Temple's bound by hand for the lowest S level of charges −2, −1, +4 with masses 3, 2, 27

Particles 1, 2 and 3 have charges −2, −1, +4 and masses 3, 2, 27, and move in continuous space. With ħ = 1,
H = p₁²/6 + p₂²/4 + p₃²/54 − 8/r₁ − 4/r₂ + 2/r₁₂,
where r₁ and r₂ are measured from particle 3 and p₃ = −p₁ − p₂.
The S sector has L = 0 and even parity. Its continuum starts at E∞ = −86.4, the 1s energy of the pair (1, 3), whose reduced mass is 2.7. Enclose its lowest level E₁ with a single exponential, relative to the binding energy B = E∞ − E₁.

Bounds are rounded outwards (lower ones down, upper ones up). Gaps and the final percentages come from the printed numbers.

Removing the recoil. Particle 3's kinetic energy and a share of particle 1's attraction form a hydrogenic problem, so p₃²/54 − 0.8/r₁ ≥ −27 × 0.8²/2. That leaves an atom with a fixed centre:
H ≥ H′ = p₁²/6 + p₂²/4 − 7.2/r₁ − 4/r₂ + 2/r₁₂ − 8.64

The next level. Removing the positive term 2/r₁₂ lowers the first levels to −102.4 (1s1s), −90.4 (1s2s), −88.1777… (1s3s) and −87.4 (1s4s). On 1s1s, 1s2s and 1s3s, r₁₂ has the matrix D ≈ [0.20294, −0.066837, −0.028911; −0.066837, 0.75408, −0.23026; −0.028911, −0.23026, 1.6893], and by Cauchy–Schwarz 1/r₁₂ is at least the operator that is D⁻¹ on them and 0 elsewhere (Bazley's projection). Adding 2D⁻¹ to their energies gives [−92.1705, 1.0018, 0.3116; 1.0018, −87.5345, 0.4077; 0.3116, 0.4077, −86.9329], with eigenvalues −92.387, −87.630 and −86.621. 1s4s and the higher states stay put, so, rounding down, E₂ ≥ −87.63. With no level in between, (H − E₁)(H + 87.63) ≥ 0, which is Temple's E₁ ≥ ⟨H⟩ − σ²/(−87.63 − ⟨H⟩) for a state with ⟨H⟩ < −87.63 and variance σ².

An uncorrelated function. Take φ = exp(−21.6r₁ − 1.5r₂), with θᵢ the angle at particle i:
Hφ/φ ≈ −87.004 − 115/(36r₂) + 2/r₁₂ − 1.2 cos θ₃.
Here ⟨1/r₂⟩ = 1.5, ⟨1/r₁₂⟩ ≈ 1.4878 and ⟨cos θ₃⟩ = 0, so ⟨H⟩ ≈ −87.004 − 4.792 + 2.976 = −88.82. Also ⟨1/r₁₂²⟩ ≈ 4.3307, ⟨1/r₂²⟩ = 4.5, ⟨1/(r₂r₁₂)⟩ = 24138/5929, ⟨cos² θ₃⟩ = 1/3 and ⟨cos θ₃/r₁₂⟩ ≈ 0.085164. The covariances of 1/r₂, 1/r₁₂ and cos θ₃ are
[2.2500, 1.8395, 0; 1.8395, 2.1172, 0.085164; 0, 0.085164, 0.33333].
Weighted by the coefficients in Hφ/φ, the diagonal gives 22.960 + 8.469 + 0.480 and the cross terms −23.914, so σ² ≈ 7.995. Subtracting 7.995/1.19 gives −95.54 ≤ E₁ ≤ −88.82.

A correlated function. Take φ = exp(−21.6r₁ − r₂ − 0.1r₁₂):
Hφ/φ ≈ −86.67269 − 187/(54r₂) + 25/(12r₁₂) − 0.72 cos θ₁ − 0.05 cos θ₂ − 0.8 cos θ₃.
Here ⟨1/r₂⟩ ≈ 1.09954, ⟨1/r₁₂⟩ ≈ 1.09542, ⟨cos θ₁⟩ ≈ 0.0460842, ⟨cos θ₂⟩ ≈ 0.995418 and ⟨cos θ₃⟩ ≈ 0.00460842, so ⟨H⟩ ≈ −86.67269 − 3.80767 + 2.28213 − 0.03318 − 0.04977 − 0.00369 = −88.28487, which rounds up to −88.2848. The covariances of 1/r₂, 1/r₁₂, cos θ₁, cos θ₂ and cos θ₃ are
[1.2058, 1.0425, 0.048265, −0.016015, −7.4143e-5; 1.0425, 1.1687, −7.2351e-4, −0.015628, 0.048265; 0.048265, −7.2351e-4, 0.33294, −7.2351e-4, −0.33072; −0.016015, −0.015628, −7.2351e-4, 7.1870e-4, −7.4143e-4; −7.4143e-5, 0.048265, −0.33072, −7.4143e-4, 0.33338].
Weighted by the coefficients in Hφ/φ, the diagonal gives 14.46 + 5.07 + 0.17 + 0.000002 + 0.21 and the cross terms −15.34, so σ² ≈ 4.57. Subtracting 4.57/0.6548 gives −95.27 ≤ E₁ ≤ −88.2848.

For scale, a separate calculation with 91 Hylleraas terms gives −90.5582 ≤ E₁ ≤ −90.5544, whose upper end gives B ≈ 4.15. These are several choices of exp(−αr₁ − βr₂ + γr₁₂), some tuned on a coarse grid:
choice | α, β, γ | E₁ ≤ | σ² | E₁ ≥ | gap/B
hydrogenic | 21.6, 7.4482…, 0 | −88.107 | 123.8 | −348 | 63
tuned for ⟨H⟩ at γ = 0 | 21.6, 4, 0 | −90.463 | 32.1 | −101.80 | 2.7
tuned for Temple at γ = 0 | 21.6, 1.5, 0 | −88.82 | 7.995 | −95.54 | 1.6
tuned for ⟨H⟩ | 21.6, 4, −0.05 | −90.465 | 33.62 | −102.33 | 2.9
tuned for Temple | 21.6, 1, −0.1 | −88.2848 | 4.57 | −95.27 | 1.7
exact cusps | 21.6, 7.4482…, 2.4 | −89.169 | 158 | −192 | 25

One more term, ψ = (1 + t f) exp(−21.6r₁ − r₂ − 0.1r₁₂), with t chosen for the lower bound:
f | t | E₁ ≤ | σ² | E₁ ≥ | gap/B
r₂² | −0.053 | −88.482 | 5.52 | −94.97 | 1.6
The table leaves out f = r₁₂, r₁₂², r₁r₂ cos θ₃, (r₁ − r₂)², r₁r₂, r₁, r₂ and (r₁₂ − r₂), each of which removes under 3% of the lower bound's error. For f = r₂², in Lehmann's form, E₁ ≥ −87.63 + ‖(H + 87.63)ψ‖²/⟨ψ|H + 87.63|ψ⟩ ≈ −87.63 − (5.003 + 2.869t + 8.645t²)/(0.6549 − 0.6461t − 8.644t²), which at t = −0.053 is at least −94.97.

Measured from −90.5544, that function's upper bound is 50% of B higher and its lower bound 110% lower, against 290% without repulsion. Bazley's small matrix itself gives E₁ ≥ −92.39, which is 44% lower, and so beats every Temple bound from these one- and two-term functions.